The one-dimensional soft-Coulomb model of H₃

Three electrons on a continuous line repel by w(r) = 1/√(r² + 1), in atomic units. Fixed nuclei of charges 1, 1 and 1 at x = −3.25, 0.75 and 3.25 attract each with v(x) = −1/√((x + 3.25)² + 1) − 1/√((x − 0.75)² + 1) − 1/√((x − 3.25)² + 1). E is the lowest doublet, and E′ the lowest quartet. Nuclear repulsion is not included.

Bounds, including those on v, orbital energies and Onsager's cost, are rounded outwards (lower ones down, upper ones up). Gaps and the percentage recovered come from the printed numbers.

Cutting the line at ±14 with Neumann conditions can only lower E, and v ≥ −0.226 outside. With one, two or three electrons out there, their repulsion dropped and the rest bounded as below, the energy is at least −2.292 − 0.226 = −2.518, −1.389 − 2 × 0.226 = −1.841 or −3 × 0.226 = −0.678. So a lower bound for |x| < 14 holds on the whole line, up to −2.518.

At the nuclei, v(−3.25) = −1 − 1/√17 − 1/√43.25 = −1.395, v(0.75) = −1/√17 − 1 − 1/√7.25 = −1.614 and v(3.25) = −1/√43.25 − 1/√7.25 − 1 = −1.523. Inside the cuts, orbitals 1 to 4 have energies of at least −1.389, −1.137, −1.002, −0.688. Dropping w gives E ≥ −2 × 1.389 − 1.137 = −3.915.

Onsager: w is positive definite, so the three electrons with countercharges 0.8, 0.9 and 0.8 at −3.25, 0.75 and 3.25 have energy ≥ 0, self-terms included. In place of their repulsion, v becomes −0.2/√((x + 3.25)² + 1) − 0.1/√((x − 0.75)² + 1) − 0.2/√((x − 3.25)² + 1), at a cost of ½(3 + 0.8² + 0.9² + 0.8²)w(0) + 0.72w(2.5) + 0.72w(4) + 0.64w(6.5) ≤ 3.085. The new levels inside the cuts give E ≥ −2 × 0.192 − 0.130 − 3.085 = −3.599, recovering 30% of w's effect (about 1.07).

A preliminary trial state gives E ≤ −2.84. Bazley's inequality w ≥ P[P(w + c)⁻¹P]⁻¹P − c holds for any projection P and shift c > 0. If P keeps the orbital products with energy under the cutoff −2.84 + 3c, all others stay at or above −2.84, and a finite matrix gives the bound. Projected singly, the pairs in the orbitals (1,1,2), even or odd under exchange, would trade means for harmonic means:
pair | number | ⟨w⟩ | 1/⟨1/(w + 0.05)⟩ − 0.05
(1,1) even | 1 | 0.633 | 0.534
(1,2) odd | 1.5 | 0.380 − 0.081 ≈ 0.299 | 0.257
(1,2) even | 0.5 | 0.380 + 0.081 ≈ 0.461 | 0.340
First order is about −3.915 + 0.633 + 1.5 × 0.299 + 0.5 × 0.461 ≈ −2.603. The cutoff −2.69 keeps 40 doublets and gives −2.854. The best trial state's main configurations in the first eight orbitals have these uncertified weights.
orbitals | energy | in that matrix's lowest state | in the best trial state
(1,1,2) | −2 × 1.389 − 1.137 = −3.915 | 0.5888 | 0.5728
(1,1,3) | −2 × 1.389 − 1.002 = −3.780 | 0.2212 | 0.2158
(1,2,3) | −1.389 − 1.137 − 1.002 = −3.528 | 0.0670 | 0.0707
(1,1,4) | −2 × 1.389 − 0.688 = −3.466 | 0.0415 | 0.0428
(2,3,3) | −1.137 − 2 × 1.002 = −3.141 | 0.0187 | 0.0219
(2,2,3) | −2 × 1.137 − 1.002 = −3.276 | 0.0165 | 0.0188
(1,2,4) | −1.389 − 1.137 − 0.688 = −3.214 | 0.0121 | 0.0145
all others | – | 0.0342 | 0.0427

Rayleigh–Ritz with walls at ±14 gives upper bounds, and gaps are relative to w's effect, 1.07.
c | cutoff | Neumann states | lower | upper | gap | time
0.05 | −2.69 | 40 | −2.854 | −2.840 | 1.3% | 40 ms
0.2 | −2.24 | 102 | −2.8497 | −2.8456 | 0.38% | 50 ms
0.5 | −1.34 | 379 | −2.8479 | −2.8467 | 0.11% | 0.10 s
1 | 0.16 | 1382 | −2.84730 | −2.84704 | 0.024% | 1.2 s
With fewer states, Neumann cuts at ±5 give −2.959 inside but only −3.192 outside, and walls there give −2.708. Neumann cuts at ±8 give −2.849 inside and −2.724 outside, and walls there give −2.846. Altogether −2.84730 ≤ E ≤ −2.84704.

The same method encloses the other state.
state | bound without w (inside the cuts) | main orbitals and weight | lower | upper | minus E
lowest quartet | −3.528 | (1,2,3), 90% | −2.710150 | −2.710070 | [0.136890, 0.137230]

Moving the three nuclei gives:
spacings | nuclear repulsion | that plus E | E′ − E
3, 1.5 | w(1.5) + w(3) + w(4.5) = 1.0879 | [−2.1152, −2.1137] | [0.31171, 0.31365]
3.5, 2 | w(2) + w(3.5) + w(5.5) = 0.9008 | [−2.10897, −2.10807] | [0.21528, 0.21657]
4, 2.5 | w(2.5) + w(4) + w(6.5) = 0.765983 | [−2.08132, −2.08105] | [0.136890, 0.137230]
4.5, 3 | w(3) + w(4.5) + w(7.5) = 0.6653 | [−2.05308, −2.05250] | [0.07929, 0.08027]
5.5, 4 | w(4) + w(5.5) + w(9.5) = 0.5261 | [−2.01901, −2.01887] | [0.02113, 0.02139]
The total rises at each step outwards.